Confining the equilibrium size of ¹Σg⁺ in two electrons on four charges 1/2 (line with spacings R, 3R/2 and R)

Two electrons move in the continuum around fixed point charges: X(1), X(2), X(3) and X(4) lie on a line in that order, with spacings R, 3R/2 and R. In atomic units Ĥ = h₁ + h₂ + 1/r₁₂ + C/R, with h = −∇²/2 − (1/2)/r_X(1) − (1/2)/r_X(2) − (1/2)/r_X(3) − (1/2)/r_X(4). Here C/R is the centres' exact repulsion, so C is 2·(1/4)/1 + (1/4)/1.5 + 2·(1/4)/2.5 + (1/4)/3.5 ≈ 0.938. The point group is D∞h, of whose rotations about the z axis only multiples of 45° are used to sort the states. E(R) is the lowest level in ¹Σg⁺ (totally symmetric). Where is its minimum, with the shape held fixed?

Bounds are rounded outwards (lower ones down, upper ones up), C is rounded down in the bound for small R, and each chord's constant term comes from its rounded slope. Gaps and percentages come from the printed numbers, and the gaps are rounded up.

At each size, h is replaced by certified lower bounds on its levels, and 1/r₁₂ by the smaller (Q r₁₂ Q)⁻¹ on a set Q of orbital pairs. That is Bazley's lower bound on E, and it also gives a ρ below the next level. A normalized ψ of K correlated Gaussians gives the upper bound λ, with residual r = (Ĥ − λ)ψ. For a shift c that makes Ĥ + c positive, (Ĥ − E)(Ĥ − ρ)/(Ĥ + c) ≥ 0. This weighted form of Temple's inequality puts E within the gap μ(ρ + c)/(ρ − λ) of λ, for a certified μ ≥ ⟨r|(Ĥ + c)⁻¹|r⟩, rounded up far enough to cover the rounding of λ. An uncertified scan with a small basis locates the well and guides the choice of sizes. At R = 1.58, where ρ = −0.286 and c = 1.557:

K | λ | weighted gap
8 | −0.4998 | 0.00661·1.271/0.2138 ≤ 0.0393
16 | −0.50229 | 0.00138·1.271/0.21629 ≤ 0.00811
32 | −0.50277 | 0.000245·1.271/0.21677 ≤ 0.00144
64 | −0.502855 | 2.37×10⁻⁵·1.271/0.216855 ≤ 0.000139
128 | −0.5028630 | 1.98×10⁻⁶·1.271/0.2168630 ≤ 0.0000117
256 | −0.50286365 | 2.17×10⁻⁷·1.271/0.21686365 ≤ 0.00000128

The well's lowest upper bound is U = −0.50286365, at R = 1.58. Other sizes, each with its own c, can do with fewer Gaussians where they lie well above that:

R | Bazley | ρ | K | λ | weighted gap | best lower bound L | seconds
0.7 | −0.3385 | 0.046 | 16 | −0.31763 | 0.000917·2.366/0.36363 ≤ 0.00597 | −0.32360 | 5.6
1.22 | −0.5000 | −0.234 | 32 | −0.49066 | 0.000207·1.488/0.25666 ≤ 0.00121 | −0.49187 | 7.6
1.45 | −0.5081 | −0.272 | 64 | −0.501717 | 2.37×10⁻⁵·1.332/0.229717 ≤ 0.000138 | −0.501855 | 12
1.535 | −0.5084 | −0.282 | 128 | −0.5027489 | 2.01×10⁻⁶·1.297/0.2207489 ≤ 0.0000119 | −0.5027608 | 22
1.562 | −0.5081 | −0.284 | 256 | −0.50284922 | 2.00×10⁻⁷·1.286/0.21884922 ≤ 0.00000118 | −0.50285040 | 59
1.571 | −0.5084 | −0.285 | 256 | −0.50286143 | 2.14×10⁻⁷·1.268/0.21786143 ≤ 0.00000125 | −0.50286268 | 67
1.58 | −0.5080 | −0.286 | 256 | −0.50286365 | 2.17×10⁻⁷·1.271/0.21686365 ≤ 0.00000128 | −0.50286493 | 68
1.584 | −0.5080 | −0.286 | 256 | −0.50286150 | 2.56×10⁻⁷·1.272/0.21686150 ≤ 0.00000151 | −0.50286301 | 52
1.592 | −0.5082 | −0.287 | 256 | −0.50285159 | 2.21×10⁻⁷·1.274/0.21585159 ≤ 0.00000131 | −0.50285290 | 54
1.617 | −0.5079 | −0.289 | 256 | −0.50277412 | 2.11×10⁻⁷·1.261/0.21377412 ≤ 0.00000125 | −0.50277537 | 54
1.69 | −0.5066 | −0.294 | 128 | −0.5021883 | 2.03×10⁻⁶·1.221/0.2081883 ≤ 0.0000120 | −0.5022003 | 20
1.9 | −0.5018 | −0.365 | 64 | −0.498338 | 2.61×10⁻⁵·1.092/0.133338 ≤ 0.000214 | −0.498552 | 8.8
2.6 | −0.4775 | −0.368 | 16 | −0.4756 | 0.00155·0.792/0.1076 ≤ 0.0115 | −0.4775 | 4.9
5.5 | −0.3847 | −0.318 | 8 | −0.3821 | 0.00436·0.692/0.0641 ≤ 0.0471 | −0.3847 | 5.2
12 | −0.2991 | −0.291 | 8 | −0.2951 | 0.00437·0.771/0.0041 ≤ 0.8218 | −0.2991 | 4.5

Scaling lengths by R turns R²Ĥ into a kinetic energy plus R times a fixed potential, so R²E is concave and lies above its chords. Between sizes a and b, R²(E − U) is therefore at least its own chord less |U|(R − a)(b − R). Give each size with L > U the reach w = R√((L − U)/|U|), rounded down. By Cauchy–Schwarz, E stays above U between two sizes whose reaches add up to more than the step between them:

R | L − U | w | w + next w, against the step
0.7 | 0.17926365 | 0.417 | 0.597 > 0.52
1.22 | 0.01099365 | 0.18 | 0.2449 > 0.23
1.45 | 0.00100865 | 0.0649 | 0.0868 > 0.085
1.535 | 0.00010285 | 0.0219 | 0.02991 > 0.027
1.562 | 0.00001325 | 0.00801 | 0.01019 > 0.009
1.571 | 0.00000097 | 0.00218 | —
1.58 | −0.00000128 | no reach | —
1.584 | 0.00000064 | 0.00178 | 0.00914 > 0.008
1.592 | 0.00001075 | 0.00736 | 0.02876 > 0.025
1.617 | 0.00008828 | 0.0214 | 0.0827 > 0.073
1.69 | 0.00066335 | 0.0613 | 0.2363 > 0.21
1.9 | 0.00431165 | 0.175 | 0.758 > 0.7
2.6 | 0.02536365 | 0.583 | 3.243 > 2.9
5.5 | 0.11816365 | 2.66 | 10.29 > 6.5
12 | 0.20376365 | 7.63 | —

For small R, uniting the centres and dropping the electrons' repulsion (1s², charge 2) gives E ≥ −4 + 0.938/R, which is at least 0.69 up to R = 0.2. Its reach there is 0.308, and 0.725 > 0.5 joins it to R = 0.7. For large R, the lowest level of h is above −0.2118 at R = 12 and never falls on stretching (Lieb and Simon), so from there on E ≥ −0.4236 > U. Over all R, then, E is lowest between R = 1.571 and 1.584 (±0.41%). The chords there, rounded down to R²E ≥ 1.24917615 − 1.58514441R and 1.25662726 − 1.58986030R, keep E above −0.5028680 and −0.5028651, so that minimum is in [−0.5028680, −0.50286365]. The minimum is between 0.25286365 and 0.2528680 below separated centres with one 1s electron on a charge 1/2 and one 1s electron on another charge 1/2 (−1/8 − 1/8 = −0.25), a depth known to ±0.00086%. Other ways of breaking up, or of changing shape, may lie lower. Bazley's bounds alone first exceed U at R = 1.22 and 1.9, going outwards.